Ground-state conditions that use the Hamiltonian: 7 electrons in 6 orbitals of the methylthiyl radical with its C–H5 bond stretched to 2.25 Å

The methylthiyl radical (CH₃S, SMILES C[S]), with its C–H5 bond stretched from 1.09 to 2.25 Å. Bond lengths in Å: C–S 1.79. We keep 7 electrons in 6 localized ROHF/cc-pVDZ orbitals of the doublet, and freeze the other 18. Filled in the mean field: 1 = s(S), 2 = σ(C–S), 3 = σ(C–H5). Half filled: 4 = p(S). Empty: 5 = σ*(C–S), 6 = σ*(C–H5).

H = Σ h_pq E_pq + ½ Σ (pq|rs)(E_pq E_rs − δ_qr E_ps), where E_pq = a_p†a_q + b_p†b_q, and a and b annihilate up and down electrons. Our bounds are for this finite model, defined by these rounded integrals, with h_pq = h_qp, (pq|rs) = (qp|rs) = (rs|pq) and all others zero. Repulsion integrals under 8 were replaced by their mean field. All energies are in millihartree.
h11 = −2841, h22 = −3044, h33 = −1927, h44 = −2449, h55 = −2249, h66 = −1934, h12 = −230, h13 = 41, h15 = 150, h16 = 8, h23 = −9, h25 = 54, h26 = −33, h35 = −96, h36 = −308, h56 = −47
(11|11) = 558, (11|22) = 364, (11|33) = 181, (11|44) = 470, (11|55) = 379, (11|66) = 211, (22|22) = 628, (22|33) = 296, (22|44) = 388, (22|55) = 529, (22|66) = 354, (33|33) = 425, (33|44) = 197, (33|55) = 285, (33|66) = 422, (44|44) = 471, (44|55) = 375, (44|66) = 225, (55|55) = 500, (55|66) = 348, (66|66) = 462
(12|12) = 20, (14|14) = 96, (15|15) = 47, (16|16) = 8, (23|23) = 13, (24|24) = 20, (25|25) = 127, (26|26) = 16, (35|35) = 11, (36|36) = 155, (45|45) = 20, (56|56) = 20
(11|12) = −8, (11|15) = 34, (11|16) = 12, (11|23) = −12, (11|25) = −91, (11|35) = 22, (11|36) = 39, (22|12) = 38, (22|13) = −11, (22|15) = −69, (22|25) = 42, (22|35) = 24, (22|36) = 111, (33|15) = −27, (33|16) = −10, (33|23) = 18, (33|25) = 60, (33|26) = 16, (33|36) = −25, (33|56) = 9, (44|12) = 18, (44|15) = −14, (44|23) = −10, (44|25) = −71, (44|35) = 19, (44|36) = 45, (55|12) = 18, (55|13) = −8, (55|15) = −42, (55|25) = 46, (55|35) = 18, (55|36) = 110, (55|56) = −8, (66|15) = −34, (66|16) = −8, (66|23) = 15, (66|25) = 84, (66|26) = 13, (66|36) = 20
(12|15) = −28, (12|25) = −15, (14|24) = 20, (14|45) = −19, (15|25) = −11, (15|36) = −14, (23|25) = 14, (23|26) = 13, (23|56) = 12, (24|45) = −18, (25|36) = 46, (26|35) = 9, (26|56) = 15, (35|36) = 10, (35|56) = 11, (36|56) = −11

We want to raise a lower bound on the energy E of the lowest doublet by using that it is an eigenstate, and not just any state. The variational 2-RDM (two-electron reduced density matrix) lower bound, or bootstrap, is a semidefinite program. Its unknowns are the one- and two-body moments (expectation values), and it minimizes ⟨H⟩ under conditions that the true state meets. The moments that it finds, the minimizer, need not be those of any state. They can be taken real, and averaged over spin rotations and the changes of orbitals' signs that leave H unchanged. For an open shell, averaging over rotations makes the program smaller but the bound weaker. They obey the sum rules ⟨N⟩ = 7, ⟨E_pq N⟩ = 7⟨E_pq⟩ and ⟨S²⟩ = ¾. The usual conditions are ⟨O†O⟩ ≥ 0 for every O that removes two electrons (the P condition), adds two (Q) or moves one (G), and each splits into a singlet and a triplet block by the spin of O. We first tried the removal and attachment conditions below on top of P, Q and G, with thresholds just under the exact ones, but together they closed under 1% of the gap. So, to give them more to do, we start with Q alone. At each step we try further conditions, going on to larger ones, up to a limit, if none gains much. We shortlist them by their results, and from that list keep the cheapest that gains at least three quarters as much as the best.

For orbital 1, say, n1 = E11, m1 = 2 − n1, q1 = n1 − 1, S1 is its spin, and z1, s1 and d1 project on zero, single and double occupation. A configuration lists the number of electrons in each orbital. The upper bound comes from a trial state, here the lowest doublet eigenvector, at −11243.521. Its main configurations, with their weights rounded down, are 222100 87.7%, 220102 10.2%, 202120 0.76%, 221101 0.30%, 211111 0.29%, 220111 0.18%. Numbers are computed in floating point unless they are called proved. Proved bounds are rounded outwards. Unproved energies and gains can be off by 1 in their last digit, as we round them so that they add up. Working uses the printed numbers, an expectation value given without working uses the unrounded moments, and a 0 may be a small number rounded.

Erdahl's T1 condition is ⟨O†O + OO†⟩ ≥ 0 for any sum O of products of three annihilators. The three-body terms cancel.
If O takes the state into sectors whose energies are all at least E + Δ, then ⟨O†[H, O]⟩ ≥ Δ⟨O†O⟩. With O a combination of single annihilators (removal) or creators (attachment), this is a matrix condition on the two-body moments, as in the extended Koopmans theorem.

We need proved thresholds Δ. The trial state proves E ≤ −11243.521, and P, Q, G and all of T1 prove these bounds on the neighbouring sectors, all rounded outwards.
Removing an electron gives a singlet, at least −10856.276, or a triplet, at least −10858.828. So removal energies are at least −10858.828 − (−11243.521) ≥ 384.
Adding an electron gives a singlet, at least −11234.093, or a triplet, at least −11129.639. So attachment energies are at least −11234.093 − (−11243.521) ≥ 9.

Step 1. Q alone gives −12031.645, which leaves a gap of 788.124. We show a few of the moments, rounded, in units of 10⁻³. We mostly pick ones that differ a lot from the trial state's, or that a test below depends on.
moment | meaning | trial state | minimizer
d5 | σ*(C–S) doubly occupied | 10 | −1375
n5 | electrons in σ*(C–S) | 28 | −429
q4 | excess electrons in p(S) | 0 | 1000
s4 | p(S) singly occupied | 1000 | 0
S5·S6 | spin correlation of σ*(C–S) and σ*(C–H5) | −3 | −753
E63 | an electron from σ(C–H5) to σ*(C–H5) | 47 | 917
E52E63 | electrons from σ(C–S) to σ*(C–S) and from σ(C–H5) to σ*(C–H5) | −81 | −1046
Against the trial state, the minimizer changes the terms of H that move no electrons by −439.93. Among the others, it saves most on moving an electron from σ(C–H5) to σ*(C–H5) (−294.82).

The largest Δ at which each condition holds in the trial state is 412 for removal and 30 for attachment, and in the minimizer 196 and 160. That leaves out the eigenvectors of the right-hand side's matrix with eigenvalues under 0.0001.

At each step we search separately for broken removal and attachment inequalities, and reserve up to two numbered tests for them in this step, and up to one in each later step, even if other kinds of test promise more. To find the other numbered tests, we scan thousands of simple inequalities at the minimizer, and pick a few that it breaks, favouring short ones with a large estimated gain.

(1) This tests the energy of removing an electron from p(S), with O = b4. We write out the commutator's largest terms, with the moments as plain numbers, and add the others last.
⟨O†[H, O]⟩ = ⟨−182.5 q4n5 − 182.5 n5 + 98.5 m3 + 98.5 m3q4 − 45 E63q4 − 45 E63 + 189 m2 + …⟩ = −182.5(−0.429) − 182.5(−0.429) + 98.5(0.5426) + 98.5(0.5426) − 45(0.9175) − 45(0.9175) + 189(0.0635) + 3.24 ≈ 196.14
⟨O†O⟩ = ⟨½ + ½ q4⟩ = 1
With Δ = 384, ⟨O†[H, O]⟩ − Δ⟨O†O⟩ = 196.14 − 384(1) = −187.86, which is impossible. The trial state gives 30.81.

(2) X = m1 − n5, or 2 less the electrons in s(S) and σ*(C–S), takes integer values, so X² ≥ X.
⟨X⟩ = ⟨m1 − n5⟩ = 24 − (−429) = 453
⟨X²⟩ = ⟨m1 + n5 + 2 z1 + 2 d5 − 2 m1n5⟩ = 24 + (−429) + 2(1) + 2(−1375) − 2(23) = −3199
⟨½X(X − 1)⟩ = ½(−3199) − ½(453) = −1826, which is impossible. The trial state gives 33.

T2 is like T1, but for products of a creator followed by two annihilators. Braces limit O to some orbitals. Doublet or quartet limits O to that spin. We can ask that a few orbitals have a positive reduced density matrix, with only the electron numbers and spins that the other orbitals can complete. Its higher moments are new unknowns, shared with any other condition on those orbitals.
A condition's cost is its number of Lagrange multipliers: one for an equation or inequality, and r(r + 1)/2 for each spin block with r rows, which makes 2034 for P, Q and G. Its least eigenvalue is that of its matrix at the current minimizer, in the moments' units, with a row for each distinct product of operators. Its gain is the rise in the bound when we add it and solve again. A density matrix has a row for each allowed state. Higher moments are chosen to make the least eigenvalue as large as possible, even where kept conditions share them.
To search for good orbitals for a type of condition, we estimate the gains of many choices, solve with up to three of the most promising, and list the best. Other candidates may just take the orbitals of a numbered test. In all we solve with 13 conditions, and list 11.
condition | cost | least eigenvalue | gain
(1) alone | 1 | – | 78.573
T1 on {3,6} | 3 | −1403 | 245.215
density matrix of {1,5} | 15 | −344 | 218.832
(2) for every choice of orbitals | 15 | – | 135.016
attachment energies ≥ 9 | 21 | – | 0.000
removal energies ≥ 384 | 21 | – | 78.573
quartet T2 on {3,5,6} | 45 | −1770 | 238.968
triplet P | 120 | −407 | 292.836
singlet P | 231 | −1418 | 464.459
singlet G | 666 | −3527 | 708.906
triplet G | 666 | −1768 | 554.413
We keep singlet G, and the gap falls to 79.218.

Step 2.
moment | meaning | trial state | minimizer
d5 | σ*(C–S) doubly occupied | 10 | 506
m3 | holes in σ(C–H5) | 217 | 978
n5 | electrons in σ*(C–S) | 28 | −515
n6 | electrons in σ*(C–H5) | 216 | 982
E52 | an electron from σ(C–S) to σ*(C–S) | −13 | 113

(3) An odd number of electrons in σ*(C–S) leaves a net spin. With Y = n5 + 1 and T = 2 S1 + S5, Y + 2Tz is odd, so its square is at least 1, and averaging over rotations gives 3Y² + 4T² ≥ 3.
⟨Y²⟩ = ⟨1 + 3 n5 + 2 d5⟩ = 1000 + 3(−515) + 2(506) = 467
⟨T²⟩ = ⟨3 s1 + ¾ s5 + 4 S1·S5⟩ = 3(11) + ¾(−1528) + 4(−22) = −1201
⟨3Y² + 4T² − 3⟩ = 3(467) + 4(−1201) − 3000 = −6403, which is impossible. The trial state gives 352.

(4) W = 2 S5·S6 + S4·S5 vanishes unless σ*(C–S) has an unpaired electron. If only orbital 6 has one too, W ≥ −3/2, and if only 4 has, W ≥ −¾. If both have, W is ¾ in the quartet and −¾ ± ½√3 in the doublets. So, rounding down, W ≥ −(13/8) s5.
⟨(13/8) s5 + 2 S5·S6 + S4·S5⟩ = (13/8)(−1528) + 2(−155) + (−9) = −2802, which is impossible. The trial state gives 4.3.

Three sets in braces give the orbitals for each of O's three factors. The stability condition is ⟨[O†, [H, O]]⟩ ≥ 0 for every combination O of the E_pq, which keeps N and S and so can't lower the energy.
We solve with 13 conditions, and list 11.
condition | cost | least eigenvalue | gain
density matrix of {1,5} | 15 | −195 | 57.531
attachment energies ≥ 9 | 21 | – | 0.000
removal energies ≥ 384 | 21 | – | 1.837
T1 on {5}{1,2}{2,3} | 34 | −290 | 59.024
quartet T2 on {2,5,6} | 45 | −896 | 65.141
density matrix of {4,5,6} | 104 | −55 | 60.101
triplet P | 120 | −295 | 63.083
(4) for every choice of orbitals | 120 | – | 66.450
singlet P | 231 | −266 | 56.786
stability condition | 666 | – | 0.000
triplet G | 666 | −813 | 73.808
We keep the density matrix of {1,5}, and the gap falls to 21.687.

Step 3.
moment | meaning | trial state | minimizer
S3·S4 | spin correlation of σ(C–H5) and p(S) | 0 | 56
S4·S6 | spin correlation of p(S) and σ*(C–H5) | −1 | 56
S5·S6 | spin correlation of σ*(C–S) and σ*(C–H5) | −3 | −45
E52² | a pair from σ(C–S) to σ*(C–S) | −185 | −335
E63² | a pair from σ(C–H5) to σ*(C–H5) | −606 | −656

(5) While p(S) holds one electron, the other orbitals have spin 0 or 1, to make ½ in all. Then S4·S = ½(S² + S4² − (S − S4)²) is ¾ or −¼. So S4·S ≤ ¾ s4.
⟨S4·S⟩ = ⟨¾ s4 + S1·S4 + S2·S4 + S3·S4 + S4·S5 + S4·S6⟩ = ¾(984) + 0 + (−3) + 56 + (−5) + 56 = 842
⟨¾ s4 − S4·S⟩ = ¾(984) − 842 = −104, which is impossible. The trial state gives 1.6.

We solve with 12 conditions, and list 9.
condition | cost | least eigenvalue | gain
(5) alone | 1 | – | 5.254
(5) for every choice of orbitals | 6 | – | 5.264
attachment energies ≥ 9 | 21 | – | 0.000
removal energies ≥ 384 | 21 | – | 0.000
quartet T2 on {2,5,6} | 45 | −96 | 8.151
T1 on {4}{2,6}{3,5} | 46 | −70 | 6.701
triplet P | 120 | −41 | 6.461
singlet P | 231 | −99 | 8.333
triplet G | 666 | −79 | 16.277
The last addition has cut the gain of removal energies ≥ 384 from 1.837 to 0.000. We keep triplet G, and the gap falls to 5.410.

Step 4. The unit is now 10⁻⁴.
moment | meaning | trial state | minimizer
q4n5 | excess electrons in p(S) times electrons in σ*(C–S) | 0 | 68
S3·S4 | spin correlation of σ(C–H5) and p(S) | 4 | 128
S4·S6 | spin correlation of p(S) and σ*(C–H5) | −7 | −100
E52² | a pair from σ(C–S) to σ*(C–S) | −1849 | −2088
E54² | a pair from p(S) to σ*(C–S) | 0 | −728
Against the trial state, the minimizer changes the terms of H that move no electrons by +6.64. Among the others, it saves most on moving a pair from σ(C–S) to σ*(C–S) (−3.04), then an electron from σ(C–S) to σ*(C–S) (−1.90), then a pair from p(S) to σ*(C–S) (−1.46).

(6) An orbital that is empty or doubly occupied acts as a spin ½ (Anderson's pseudospin), which adding a pair flips. W = ¼[(n4 − 1)(n5 − 1) − (E45² + E54²)] is a product of the pseudospins of p(S) and σ*(C–S). It is ¼ or −¾ if neither is singly occupied, and otherwise 0. So W ≤ ¼(1 − s4).
⟨¼(1 − s4) − W⟩ = ⟨¼ + ¼ q4 − ¼ s4 − ¼ q4n5 + ½ E54²⟩ = 2500 + ¼(13) − ¼(9957) − ¼(68) + ½(−728) = −367, which is impossible. The trial state gives 0.

We solve with 10 conditions, and list 7.
condition | cost | least eigenvalue | gain
attachment energies ≥ 9 | 21 | – | 0.000
removal energies ≥ 384 | 21 | – | 0.000
(6) for every choice of orbitals | 30 | – | 0.489
T1 on {2,4,5} | 37 | −361 | 0.714
quartet T2 on {3,5,6} | 45 | −222 | 0.578
triplet P | 120 | 3.5 | 0.000
singlet P | 231 | −401 | 1.820
We keep singlet P, and the gap falls to 3.590.

Step 5.
moment | meaning | trial state | minimizer
q4n6 | excess electrons in p(S) times electrons in σ*(C–H5) | 0 | 113
S3·S4 | spin correlation of σ(C–H5) and p(S) | 4 | 135
S4·S6 | spin correlation of p(S) and σ*(C–H5) | −7 | −182
E64² | a pair from p(S) to σ*(C–H5) | 0 | 19
E52E63 | electrons from σ(C–S) to σ*(C–S) and from σ(C–H5) to σ*(C–H5) | −813 | −1076

(7) W = ¼[(n4 − 1)(n6 − 1) + (E46² + E64²)] is a product of the pseudospins of p(S) and σ*(C–H5). It is ¼ or −¾ if neither is singly occupied, and otherwise 0. So W ≤ ¼(1 − s4).
⟨¼(1 − s4) − W⟩ = ⟨¼ + ¼ q4 − ¼ s4 − ¼ q4n6 − ½ E64²⟩ = 2500 + ¼(24) − ¼(9975) − ¼(113) − ½(19) = −25.5, which is impossible. The trial state gives 0.

We solve with 26 conditions, and list 12. From a long list like this one we also drop some at random, but never the best of all.
condition | cost | least eigenvalue | gain
(7) alone | 1 | – | 0.046
removal energies ≥ 384 | 21 | – | 0.000
attachment energies ≥ 9 | 21 | – | 0.000
T1 on {2,4,5} | 37 | −59 | 0.246
quartet T2 on {2,5,6} | 45 | −17 | 0.141
triplet P | 120 | 2.2 | 0.000
T1 on {2,3,5,6} | 220 | −47 | 0.903
quartet T2 on {2,3,5,6} | 300 | −42 | 0.820
density matrices of {1,2,4}, {2,3,5}, {2,4,5} and {2,5,6} | 416 | −6.8 | 1.028
T1 on {2,5,6}{2,3,4,6}{3,4,5,6} | 796 | −148 | 1.252
T1 on {1,2,3,5,6} | 875 | −53 | 1.740
T2 on {2,3,5}†{2,3,6}{3,5,6} | 1074 | −56 | 1.158
We keep T1 on {1,2,3,5,6}, and the gap falls to 1.850.

How much does the threshold matter? The least removal energy, from the sectors' lowest eigenvalues, is 386.7. We impose the removal condition with several thresholds, valid or not.
Δ | bound at the start | with our other additions
284 | −12010.976 | −11245.371
384 | −11953.072 | −11245.371
417 | −11915.345 | −11245.223
462 | −11811.904 | −11161.266
512 | −11730.102 | over 100 above the trial state
From Δ = 462 on, a result lies above the trial state's −11243.521. So a threshold that is only guessed can give a false bound.

T2′ extends T2 by letting each of its two squares add its own single annihilators, on any of the same orbitals, to O.
Our five additions cost 2453. Leaving out each addition in turn would lose 9.098, 0.000, 3.180, 0.800 and 1.740. So the density matrix of {1,5} could now be dropped. For comparison, P, Q and G leave 3.590 alone, or 0.090 with all of T2′.

For the member of the multiplet with Sz = S, which S₊ annihilates, instead of the average over rotations, P, Q and G alone would cost 5772 and leave an energy gap of 2.240.

For the conditions that we kept, the Lagrange multipliers write H as a constant plus terms with nonnegative expectation values (a sum-of-squares certificate, too long to print). Rounding them and the trial state, checking in exact arithmetic and rounding the result outwards proves −11245.372 ≤ E ≤ −11243.521.
Evaluating the certificate in the trial state shows where the remaining gap is, rounded so as to add up: 0.383 in Q, 0.457 in singlet G, 0.554 in triplet G, 0.030 in singlet P and 0.426 in T1 on {1,2,3,5,6}. The other condition has under 0.001.